A Delsarte–Yudin test of the harmonic frame {0, 1, 3, 5} modulo 12 as a ground state of 1/r on ℂP³

N = 12 pure states of a system with 4 levels act as classical particles. Unit vectors x and y have the distance r = √(1 − |⟨x,y⟩|²). The energy E sums 1/r over all 66 pairs, and E₀ is its minimum. The candidate is the states with amplitudes ω^(ja)/√4, where ω = exp(2πi/12), a runs over 0, 1, 3, 5, and j = 0, …, 11.

Bounds are rounded outwards (lower ones down, upper ones up). Unlike other decimals, differences from a bound (also as percentages) use its printed value, and shares of the slack are rounded so that they add up.

Among the a, the differences 1, 2, …, 6 modulo 12 occur 1, 2, 1, 1, 1, 0 times. So |Σ ω^(ja)|² = 5, 1, 2, 1, 5, 4 for j = 1, …, 6, and dividing by 16 gives the squared overlaps.

With t = |⟨x,y⟩|², a pair has f(t) = 1/(1 − t)^(1/2). The zonal polynomials of ℂP³ are P₁ = (4t − 1)/3, P₂ = (15t² − 10t + 1)/6, P₃ = (56t³ − 63t² + 18t − 1)/10, … Decimals are calculated from unrounded values, and then rounded.
t | partners n | f | P₁ | P₂ | P₃
1/16 | 4 | 1.032796 | −1/4 | 37/512 | −11/1024
1/8 | 2 | 1.069045 | −1/6 | −1/384 | 3/80
1/4 | 1 | 1.154701 | 0 | −3/32 | 7/160
5/16 | 4 | 1.206045 | 1/12 | −169/1536 | 93/5120
So E/N = ½ Σ n f = 6.12408. The candidate's structure factors S_k = 1 + Σ n P_k are S₁ = 0, S₂ = 3/4, S₃ = 147/128, so it's a 1-design. Any configuration's S_k are sums of squares, and for h = Σ c_k P_k,
2E/N = 12c₀ − h(1) + Σ n (f − h) + Σ_(k≥1) c_k S_k.
A bound needs h ≤ f and c₁, c₂, … ≥ 0.

Interpolating f at its own 1/16, 1/16, 1/8, 1/8, 1/4, 1/4, 5/16, 5/16 gives Newton coefficients 1.032796, 0.5508243, 0.4666598, 0.4418713, 0.5053484, 0.5985653, 0.7853133, 1.048168, and h = 1.197019 + 0.8216672 P₁ + 0.6589597 P₂ + 0.456683 P₃ + 0.249027 P₄ + 0.09901606 P₅ + 0.02564688 P₆ + 0.003298429 P₇. It proves E₀/N ≥ 5.4264, and misses the candidate by (c₂S₂ + c₃S₃ + c₄S₄ + c₅S₅ + c₆S₆ + c₇S₇)/2 ≈ 0.698.

With S₁ = 0 the 11 partners have the mean t = 2/11, so Jensen's inequality suggests a tangent there. At t = 2/11, f = 1.105542 and f′ = 0.6756088, so the tangent is h = 1.151606 + 0.5067066 P₁. The slack f − h = (t − 2/11)² f⁽²⁾(ξ)/2 is nonnegative, like every derivative of f. Hence E₀/N ≥ (12c₀ − h(1))/2 ≈ (12 × 1.151606 − 1.65831)/2, and
6.0804 ≤ E₀/N ≤ 6.1241.

These bounds differ by 0.0437, which is 9.2% of the 0.476 saved over random positions. Of the slack, 36.1% comes from t = 1/16, 4.3% from t = 1/8, 3.6% from t = 1/4 and 56.0% from t = 5/16. The candidate is not a ground state: numerical descent reaches a verified E/N ≤ 6.0812, which is below the candidate's E/N by 0.0429, or 98% of the gap. So 6.0804 ≤ E₀/N ≤ 6.0812.